⁸Be in Elliott's model with pairing: Casimir bounds

⁸Be is modelled as two protons and two neutrons in the p shell, a finite basis of three oscillator orbitals, outside ⁴He. In MeV,
H = −0.1 Q·Q − 0.4 P,
where Q = Σ √(16π/5) r²Y₂ is Elliott's quadrupole operator within the shell (oscillator length 1), and P is isovector pairing, which has the eigenvalue 3 on one fully coherent L = S = 0 pair. Bound the ground-state energy E.

After allowing for any numerical error, bounds are rounded outwards (lower ones down, upper ones up). Gaps come from the printed numbers.

E is at least the sum of the terms' separate minima, which group theory bounds. Q·Q = 4C − 3L(L + 1) ≤ 4C, with the SU(3) Casimir C = λ² + μ² + λμ + 3λ + 3μ. The orbital symmetry is a Young diagram of 4 boxes, with at most four columns (for the four spin–isospin states). Its greatest C comes from giving its rows to orbitals (n_z, n_x, n_y) in an extreme order, with λ = Σ(n_z − n_x) and μ = Σ(n_x − n_y). For [4],
4·(1,0,0) = (4, 0, 0), so (λ, μ) = (4, 0) and C = 28.
The four diagrams are:
diagram | quanta | (λ, μ) | C | −0.4 C
[4] | (4, 0, 0) | (4, 0) | 28 | −11.2
[3 1] | 3·(1,0,0) + (0,1,0) = (3, 1, 0) | (2, 1) | 16 | −6.4
[2 2] | 2·(1,0,0) + 2·(0,1,0) = (2, 2, 0) | (0, 2) | 10 | −4
[2 1 1] | 2·(1,0,0) + (0,1,0) + (0,0,1) = (2, 1, 1) | (1, 0) | 4 | −1.6

The SO(5) quasi-spin Casimir gives P = (4 − v)(14 − v)/8 + [t(t + 1) − T(T + 1)]/2, when v nucleons of isospin t are unpaired. For T ≥ 0, its greatest values are 7 at (v, t, T) = (0, 0, 0), 4 at (0, 0, 2), 4 at (2, 1, 0), 3 at (2, 1, 1) and 2 at (2, 0, 1). Together, E ≥ −11.2 − 0.4·7 = −14 MeV.

The density-matrix conditions DQG (⟨O†O⟩ ≥ 0 for O quadratic in the nucleon operators) and T1, T2 (⟨O†O + OO†⟩ ≥ 0 for cubic O) treat the terms together. The caps Q·Q ≤ 112 and P ≤ 7 can be added to them. Gaps to the best upper bound are shares of the quadrupole energy's cap, 11.2 MeV, and the relaxations' means are uncertified.
method | bound | gap | ⟨Q·Q⟩ | ⟨P⟩ | time
separate minima | ≥ −14.00 | 5.5% | – | – | –
DQG | ≥ −14.01 | 5.6% | 112.00 | 7.00 | 20 ms
DQG, caps | ≥ −14.00 | 5.5% | 112.00 | 7.00 | 30 ms
DQG, T1, T2 | ≥ −13.40 | 0.18% | 110.43 | 5.88 | 60 ms
DQG, T1, T2, caps | ≥ −13.40 | 0.18% | 110.43 | 5.88 | 60 ms
Hartree–Fock | ≤ −9.99 | – | 88.00 | 3.00 | 40 ms
diagonalization | ≤ −13.38 | – | 110.47 | 5.85 | 8 ms

With T1 and T2, the caps add nothing to these digits. In the best trial state, the terms fall short of their caps by 0.1·(112 − 110.47) ≈ 0.15 MeV (Q·Q) and 0.4·(7 − 5.85) ≈ 0.46 MeV (P). In all, −13.40 ≤ E ≤ −13.38 MeV, with the lower bound from the row for DQG, T1 and T2, whose own certificate isn't printed. Any other diagram raises the separate minima by at least 4.8, and E is at most 0.62 above them, so the ground state has weight at least 1 − 0.62/4.8 ≥ 0.87 in [4].